The saturation field of the spin-1 Heisenberg cross-coupled ladder with four-spin exchange

Each cell n ∈ ℤ has spins aₙ and bₙ of length 1 (ħ = 1), and

H = H₀ − h Sᶻ_total, with H₀ = Σₙ [aₙ·aₙ₊₁ + bₙ·bₙ₊₁ + 2 aₙ·bₙ + 0.5 (aₙ·bₙ₊₁ + bₙ·aₙ₊₁) − 0.5 (aₙ·aₙ₊₁)(bₙ·bₙ₊₁)].

Bracket h_sat, the least h at which the polarized state is a ground state.

Bounds and percentage ranges are rounded outwards (lower ends down, upper ends up). Excesses come from the printed numbers.

The polarized state has ⟨H₀⟩ = 2 × 1 + 2 × 1 + 2 × 0.5 × 1 − 0.5 × 1 = 4.5 per cell. A magnon (one spin lowered by a step) of momentum k costs an eigenvalue of h + T, where the Hermitian matrix T has

T_aa = −4 + cos k, T_bb = −4 + cos k, T_ab = 2 + cos k.

With u = cos k, det(h + T) = (h − 6)(h + 2u − 2). The largest root in h is the same at every k (a flat band). Below it a magnon lowers the energy, so h_sat ≥ h₁ = 6.

N magnons that change H₀ by E prove h_sat ≥ −E/N. A site named twice is lowered twice. On Bloch sums of the magnon pairs a₁a₂, a₁b₂, b₁a₂ and b₁b₂ with momentum π, H₀ changes by [[−7.5, 2, 2, 0], [2, −8, −0.5, 2], [2, −0.5, −8, 2], [0, 2, 2, −7.5]], with lowest level at most −12.0311, so h_sat ≥ 6.0155, above h₁. Each row below limits the span from the first magnon to the last, in sites ordered a₁, b₁, a₂, …, which cramps the larger N.

N | greatest span | states | momentum | mean span | h_sat ≥ | above h₁?
2 | 48 | 98 | 0 | 1.7 | 6.3015 | yes
3 | 24 | 648 | π | 4.5 | 6.2336 | yes
4 | 12 | 860 | 0 | 7.3 | 6.2614 | yes
5 | 8 | 756 | π | 6.3 | 6.0121 | yes
6 | 6 | 432 | 0 | 5.5 | 5.3653 | no

The two magnons favour a₁b₂ (27%), b₁a₂ (27%) and a₁b₁ (19%), with the rest spread over other configurations.

From above, H is the sum of the translates of

K = a₁·a₂ + b₁·b₂ + a₁·b₁ + a₂·b₂ + (1/2) (a₁·b₂ + b₁·a₂) − (1/2) (a₁·a₂)(b₁·b₂) − h[(1/2) (aᶻ₁ + aᶻ₂ + bᶻ₁ + bᶻ₂)],

whose polarized state lies below all its states with 1, 2, 3 and 4 magnons beyond h ≈ 6.000, 6.662, 6.234 and 5.524 respectively (no larger number needs more than the highest of these), so h_sat ≤ 6.662. Longer runs of sites, and added terms that cancel between translates, give these upper bounds:

best cluster tried of each length | equal shares | best terms added | excess over 6.3015 | time
a₁…b₂ | 6.662 | 6.662 | 5.7% | 0.1 s
a₁…a₃ | 7.725 | 6.444 | 2.3% | 0.3 s
a₁…b₃ | 7.002 | 6.331 | 0.47% | 1 s

So 6.3015 ≤ h_sat ≤ 6.331, which exceeds h₁ by 5.0 to 5.6%. The lower bound comes from the row with N = 2 and greatest span 48, and the upper from the row a₁…b₃, by separate certificates that are not printed.

With coupling g on (aₙ·aₙ₊₁)(bₙ·bₙ₊₁), and 2, 3 and 4 magnons kept within spans of only 32, 16 and 10 sites, which can understate or hide their binding:

g | h₁ | reached at | from 2 to 4 magnons | best upper bound on a₁…b₃
−0.25 | 7 | k = π | not needed | 7.0001
−0.75 | 6 | k = 0 | 6.1133 (N = 2) | 6.2323
−1 | 6 | k = 0 | 6.0406 (N = 2) | 6.1582
−1.5 | 6 | k = 0 | 6.0003 (N = 2) | 6.1150
−2 | 6 | k = 0 | no clear gain | 6.2610